Bazley against Temple for masses 2, 1 and 20 and charges −1/2, −1 and 20

In the 3D continuum (ħ = 1), three particles with masses 2, 1 and 20 and charges −1/2, −1 and 20 have
H = p₁²/4 + p₂²/2 + p₃²/40 + 1/(2r₁₂) − 10/r₁₃ − 20/r₂₃.
E is the bottom of the spectrum at zero total momentum.

Final and intermediate bounds are rounded outwards (lower ones down, upper ones up), with the masses around a fixed centre rounded up. Gaps come from the printed bounds.

1. Bazley's projection. Dropping p₃²/40 leaves the masses 2 and 1 around a fixed centre. Without 1/(2r₁₂) the ground state is exp(−20r₁₃ − 20r₂₃), at −100 − 200 = −300, and the next level is 75 higher. That alone gives E ≥ −300. The bare ground state has ⟨r₁₂⟩ = 35/(16·20) = 7/64, so by Cauchy–Schwarz 1/(2r₁₂) is at least (1/2)/(7/64) times its projector. That lifts this one state and leaves the next level where it is.
E ≥ −300 + min((1/2)/(7/64), 75) = −2068/7 ≥ −295.429. It also shows that H's second level is at least −225.

2. Unscreened exponents. For ψ = exp(−18.2r₁₃ − 19r₂₃),
Hψ/ψ = −280.616 + 0.01/r₁₃ − 0.05/r₂₃ + 1/(2r₁₂) − 17.29·cos θ, with θ the angle at 3.
1/r₁₃ has mean and standard deviation 18.2, and 1/r₂₃ has 19; cos θ has mean 0 and variance 1/3. These are independent. Particle 2's cloud has the potential 1/r − (19 + 1/r)e^(−38r), and ⟨1/r₁₂²⟩ = ∫k dk/((1 + k²/1324.96)(1 + k²/1444))².
⟨1/r₁₂⟩ = 18.2·19·(18.2² + 3·18.2·19 + 19²)/37.2³ ≈ 11.61855
⟨1/r₁₂²⟩ = 2·345.8²·692.24/29.76² − 8·345.8⁴·ln(19/18.2)/29.76³ ≈ 230.4054, so Var(1/r₁₂) ≈ 95.415
⟨1/(r₁₂r₁₃)⟩ = 18.2²·19·56.2/37.2² ≈ 255.5917, so their covariance is about 44.134
⟨1/(r₁₂r₂₃)⟩ = 19²·18.2·55.4/37.2² ≈ 263.0283, so their covariance is about 42.276
⟨cos θ/r₁₂⟩ = 345.8²/37.2³ ≈ 2.3228
H's mean is −280.616 + 0.01·18.2 − 0.05·19 + (1/2)·11.61855, between −275.575 and −275.574, so E ≤ −275.574. Its variance, about (0.01·18.2)² + (0.05·19)² + 17.29²/3 + (1/4)·95.415 + 0.01·44.134 − 0.05·42.276 − 17.29·2.3228, is at most 82.61.
Temple's inequality, mean − variance/(second level − mean), gives E ≥ −275.575 − 82.61/(275.574 − 225) ≥ −277.209.

Result: −277.209 ≤ E ≤ −275.574. Relative to the trial state's total binding, 275.574, the gaps are 8.9% (no repulsion), 7.2% (Bazley) and 0.59% (Temple, unscreened exponents). A large basis gives −275.764 (uncertified), 1.445 above the lower bound and 0.19 below the upper. By Eckart's inequality, the ground state's weight in exp(−18.2r₁₃ − 19r₂₃) is at least (275.574 − 225)/(277.209 − 225) ≥ 0.968.

Second case. Three particles with masses 2, 1 and 20 and charges −3/4, −1 and 20 have
H = p₁²/4 + p₂²/2 + p₃²/40 + 3/(4r₁₂) − 15/r₁₃ − 20/r₂₃.

1. Bazley's projection. Since p₃² = (p₁ + p₂)² = p₁²/3 − p₂²/2 + (3/2)((2/3)p₁ + p₂)², the kinetic energy is at least that of masses 1.94 and 1.03 around a fixed centre. Without 3/(4r₁₂) the ground state is exp(−29.1r₁₃ − 20.6r₂₃), at −873/4 − 206 = −1697/4, and the next level is 309/2 higher. That alone gives E ≥ −424.25. The bare ground state has ⟨r₁₂⟩ = 3/58.2 + 3/41.2 − (3·29.1² + 7·29.1·20.6 + 3·20.6²)/(2·49.7³) ≤ 0.09174, so by Cauchy–Schwarz 3/(4r₁₂) is at least (3/4)/0.09174 times its projector.
E ≥ −1697/4 + min((3/4)/0.09174, 309/2) ≥ −416.08. It also shows that H's second level is at least −269.75.

2. Unscreened exponents. For ψ = exp(−27.3r₁₃ − 19r₂₃),
Hψ/ψ = −394.47975 + 0.015/r₁₃ − 0.05/r₂₃ + 3/(4r₁₂) − 25.935·cos θ, with θ the angle at 3.
1/r₁₃ has mean and standard deviation 27.3, and 1/r₂₃ has 19; cos θ has mean 0 and variance 1/3. These are independent. Particle 2's cloud has the potential 1/r − (19 + 1/r)e^(−38r), and ⟨1/r₁₂²⟩ = ∫k dk/((1 + k²/2981.16)(1 + k²/1444))².
⟨1/r₁₂⟩ = 27.3·19·(27.3² + 3·27.3·19 + 19²)/46.3³ ≈ 13.913774
⟨1/r₁₂²⟩ = 2·518.7²·1106.29/384.29² − 8·518.7⁴·ln(27.3/19)/384.29³ ≈ 332.52621, so Var(1/r₁₂) ≈ 138.93
⟨1/(r₁₂r₁₃)⟩ = 27.3²·19·65.3/46.3² ≈ 431.35029, so their covariance is about 51.504
⟨1/(r₁₂r₂₃)⟩ = 19²·27.3·73.6/46.3² ≈ 338.36519, so their covariance is about 74.003
⟨cos θ/r₁₂⟩ = 518.7²/46.3³ ≈ 2.7108
H's mean is −394.47975 + 0.015·27.3 − 0.05·19 + (3/4)·13.913774, between −384.59 and −384.58, so E ≤ −384.58. Its variance, about (0.015·27.3)² + (0.05·19)² + 25.935²/3 + (9/16)·138.93 + 0.0225·51.504 − 0.075·74.003 − 38.9025·2.7108, is at most 193.6.
Temple's inequality, mean − variance/(second level − mean), gives E ≥ −384.59 − 193.6/(384.58 − 269.75) ≥ −386.28.

3. Screened exponents. For ψ = exp(−27r₁₃ − 18.7r₂₃),
Hψ/ψ = −384.06225 − 0.15/r₁₃ − 0.365/r₂₃ + 3/(4r₁₂) − 25.245·cos θ.
1/r₁₃ has mean and standard deviation 27, and 1/r₂₃ has 18.7.
⟨1/r₁₂⟩ = 27·18.7·(27² + 3·27·18.7 + 18.7²)/45.7³ ≈ 13.71907
⟨1/r₁₂²⟩ = 2·504.9²·1078.69/379.31² − 8·504.9⁴·ln(27/18.7)/379.31³ ≈ 323.3395, so Var(1/r₁₂) ≈ 135.13
⟨1/(r₁₂r₁₃)⟩ = 27²·18.7·64.4/45.7² ≈ 420.3612, so their covariance is about 49.946
⟨1/(r₁₂r₂₃)⟩ = 18.7²·27·72.7/45.7² ≈ 328.6616, so their covariance is about 72.115
⟨cos θ/r₁₂⟩ = 504.9²/45.7³ ≈ 2.6709
H's mean is −384.06225 − 0.15·27 − 0.365·18.7 + (3/4)·13.71907, between −384.65 and −384.64, so E ≤ −384.64. Its variance, about (0.15·27)² + (0.365·18.7)² + 25.245²/3 + (9/16)·135.13 − 0.225·49.946 − 0.5475·72.115 − 37.8675·2.6709, is at most 199.6.
Temple's inequality gives E ≥ −384.65 − 199.6/(384.64 − 269.75) ≥ −386.39.

4. Retuned exponents, aimed at Temple's bound. For ψ = exp(−27.2r₁₃ − 18.9r₂₃),
Hψ/ψ = −390.99125 − 0.04/r₁₃ − 0.155/r₂₃ + 3/(4r₁₂) − 25.704·cos θ.
1/r₁₃ has mean and standard deviation 27.2, and 1/r₂₃ has 18.9.
⟨1/r₁₂⟩ = 27.2·18.9·(27.2² + 3·27.2·18.9 + 18.9²)/46.1³ ≈ 13.8489
⟨1/r₁₂²⟩ = 2·514.08²·1097.05/382.63² − 8·514.08⁴·ln(27.2/18.9)/382.63³ ≈ 329.451, so Var(1/r₁₂) ≈ 137.66
⟨1/(r₁₂r₁₃)⟩ = 27.2²·18.9·65/46.1² ≈ 427.672, so their covariance is about 50.982
⟨1/(r₁₂r₂₃)⟩ = 18.9²·27.2·73.3/46.1² ≈ 335.116, so their covariance is about 73.372
⟨cos θ/r₁₂⟩ = 514.08²/46.1³ ≈ 2.6975
H's mean is −390.99125 − 0.04·27.2 − 0.155·18.9 + (3/4)·13.8489, between −384.63 and −384.62, so E ≤ −384.62. Its variance, about (0.04·27.2)² + (0.155·18.9)² + 25.704²/3 + (9/16)·137.66 − 0.06·50.982 − 0.2325·73.372 − 38.556·2.6975, is at most 183.4.
Temple's inequality gives E ≥ −384.63 − 183.4/(384.62 − 269.75) ≥ −386.23.

Result: −386.23 ≤ E ≤ −384.64. Relative to the trial state's total binding, 384.64, the gaps are 10.3% (no repulsion), 8.2% (Bazley), 0.43% (Temple, unscreened exponents), 0.45% (Temple, screened exponents) and 0.41% (Temple, retuned exponents). A large basis gives −384.89 (uncertified). By Eckart's inequality, the ground state's weight in exp(−27r₁₃ − 18.7r₂₃) is at least (384.64 − 269.75)/(386.23 − 269.75) ≥ 0.986.